Infinite repulsion and resonating singlets on a graph of seven sites and twelve bonds

N electrons, at most one to a site, have the one-particle Hamiltonian T for each spin. Enclose the lowest eigenvalue E₀ for
  (a) T = (−c₁†c₂ − c₁†c₃ − c₁†c₄ − c₁†c₅ − c₂†c₃ − 2c₂†c₄ − c₂†c₆ − c₂†c₇ − c₃†c₄ − c₄†c₆ − c₄†c₇ − c₆†c₇ + h.c.) − 2c₁†c₁ − c₂†c₂ − c₃†c₃ − c₄†c₄ + c₅†c₅ + c₆†c₆ − c₇†c₇; N = 6
  (b) T = (−c₁†c₂ − 2c₁†c₃ − c₁†c₄ − c₁†c₅ − 2c₂†c₃ − 3c₂†c₄ − c₂†c₆ − 2c₂†c₇ − 2c₃†c₄ − 2c₄†c₆ − 4c₄†c₇ − 2c₆†c₇ + h.c.) − 2c₁†c₁ − 2c₂†c₂ − 5c₃†c₃ − 7c₄†c₄ − 5c₇†c₇; N = 6
  (c) T = (−c₁†c₂ + c₁†c₃ − 2c₁†c₄ + c₁†c₅ + c₂†c₃ − c₂†c₄ − c₂†c₆ − c₂†c₇ + 2c₃†c₄ + c₄†c₆ + c₄†c₇ − c₆†c₇ + h.c.) − c₁†c₁ − 2c₂†c₂ + c₃†c₃ − 8c₄†c₄ + c₅†c₅ + c₆†c₆; N = 6
  (d) T = (−c₁†c₂ − c₁†c₃ − c₁†c₄ − c₁†c₅ − c₂†c₃ − 2c₂†c₄ − c₂†c₆ − c₂†c₇ − c₃†c₄ − c₄†c₆ − c₄†c₇ − c₆†c₇ + h.c.) − c₁†c₁ − 2c₂†c₂ + c₃†c₃ − c₄†c₄ + c₅†c₅ + c₆†c₆ + c₇†c₇; N = 6

Bounds are rounded outwards (lower ones down, upper ones up). Percentages come from the rounded numbers as printed.

(a) Let P remove double occupancy, so that the Hamiltonian is H = PTP, summed over spins. For b = Σ vᵢcᵢ, the positive operator bPb†, summed over spins, acts as 2Σ vᵢ²(1 − nᵢ) minus the cross terms of b†b (Brandt and Giesekus). With b = c₁ + c₂ + c₃ + c₄, c₁ + c₅, c₂ + c₄ + c₆ + c₇, the vᵢ² add to (2, 2, 1, 2, 1, 1, 1), and
  H = Σ bPb† − 20 + 2n₁ + 3n₂ + n₃ + 3n₄ + 3n₅ + 3n₆ + n₇.
Filling the six sites with the smallest coefficients gives E₀ ≥ −20 + 13 = −7.

Apply every b† of both spins to the vacuum, and then P. Each Pb† annihilates the result, since Pb†P = Pb† and b†² = 0. Up to a common factor, each b†↑b†↓ places one singlet (i,j) = (c†ᵢ↑c†ⱼ↓ + c†ⱼ↑c†ᵢ↓)/√2 with amplitude vᵢvⱼ. Two coverings of the same sites form loops together, and overlap by (−½)^(N/2 − loops). Each row collects the coverings with the same empty sites:
empty sites | state | squared norm
2 | (1,5)(3,4)(6,7) | 1
3 | (1,5)(2,4)(6,7) | 1
4 | (1,5)(2,3)(6,7) | 1
6 | (1,5)(2,3)(4,7) + (1,5)(2,7)(3,4) | 1 + 1 − 1 = 1
7 | (1,5)(2,3)(4,6) + (1,5)(2,6)(3,4) | 1 + 1 − 1 = 1
The squares vanish on this state. Its energy is the rest of H with every nᵢ = 1, less the empty sites' coefficients averaged by these norms: ⟨H⟩ = −4 − (3·3 + 2)/5 = −31/5 = −6.2.

Hence −7 ≤ E₀ ≤ −6.2, a gap of 67% of the trial energy's depth below the best single configuration (at −5). Numerically (uncertified) E₀ ≈ −6.6201, so the upper bound has 53% of the slack.

(b) With b = c₁ + c₂ + 2c₃ + c₄, c₁ + c₅, c₂ + 2c₄ + c₆ + 2c₇, the vᵢ² add to (2, 2, 4, 5, 1, 1, 4), and
  H = Σ bPb† − 38 + 2n₁ + 2n₂ + 3n₃ + 3n₄ + 2n₅ + 2n₆ + 3n₇.
Filling the six sites with the smallest coefficients gives E₀ ≥ −38 + 14 = −24.

The projected product has the parts
empty sites | state | squared norm
2 | 4(1,5)(3,4)(6,7) | 16
3 | 2(1,5)(2,4)(6,7) | 4
4 | 4(1,5)(2,3)(6,7) | 16
6 | 8(1,5)(2,3)(4,7) + 4(1,5)(2,7)(3,4) | 64 + 16 − 32 = 48
7 | 4(1,5)(2,3)(4,6) + 2(1,5)(2,6)(3,4) | 16 + 4 − 8 = 12
So ⟨H⟩ = −21 − (64·2 + 32·3)/96 = −70/3 ≤ −23.3333.

Hence −24 ≤ E₀ ≤ −23.3333, a gap of 29% of the trial energy's depth below the best single configuration (at −21). Numerically E₀ ≈ −23.3999, so the lower bound has 90% of the slack.

(c) With b = c₁ + c₂ − c₃ + 2c₄, c₁ − c₅, c₂ − c₄ + c₆ + c₇, the vᵢ² add to (2, 2, 1, 5, 1, 1, 1), and
  H = Σ bPb† − 26 + 3n₁ + 2n₂ + 3n₃ + 2n₄ + 3n₅ + 3n₆ + 2n₇.
Filling the six sites with the smallest coefficients gives E₀ ≥ −26 + 15 = −11.

The projected product has the parts
empty sites | state | squared norm
2 | 2(1,5)(3,4)(6,7) | 4
3 | −2(1,5)(2,4)(6,7) | 4
4 | (1,5)(2,3)(6,7) | 1
6 | −(1,5)(2,3)(4,7) + 2(1,5)(2,7)(3,4) | 1 + 4 + 2 = 7
7 | −(1,5)(2,3)(4,6) + 2(1,5)(2,6)(3,4) | 1 + 4 + 2 = 7
So ⟨H⟩ = −8 − (12·2 + 11·3)/23 = −241/23 ≤ −10.4782.

Hence −11 ≤ E₀ ≤ −10.4782, a gap of 35% of the trial energy's depth below the best single configuration (at −9). Numerically E₀ ≈ −10.5728, so the lower bound has 82% of the slack.

(d) With b = c₁ + c₂ + c₃ + c₄, c₁ + c₅, c₂ + c₄ + c₆ + c₇, the vᵢ² add to (2, 2, 1, 2, 1, 1, 1), and
  H = Σ bPb† − 20 + 3n₁ + 2n₂ + 3n₃ + 3n₄ + 3n₅ + 3n₆ + 3n₇.
Filling the six sites with the smallest coefficients gives E₀ ≥ −20 + 17 = −3.

The projected product has the parts
empty sites | state | squared norm
2 | (1,5)(3,4)(6,7) | 1
3 | (1,5)(2,4)(6,7) | 1
4 | (1,5)(2,3)(6,7) | 1
6 | (1,5)(2,3)(4,7) + (1,5)(2,7)(3,4) | 1 + 1 − 1 = 1
7 | (1,5)(2,3)(4,6) + (1,5)(2,6)(3,4) | 1 + 1 − 1 = 1
So ⟨H⟩ = 0 − (2 + 4·3)/5 = −14/5 = −2.8.

Hence −3 ≤ E₀ ≤ −2.8, a gap of 11% of the trial energy's depth below the best single configuration (at −1). Numerically E₀ ≈ −2.8690, so the lower bound has 66% of the slack.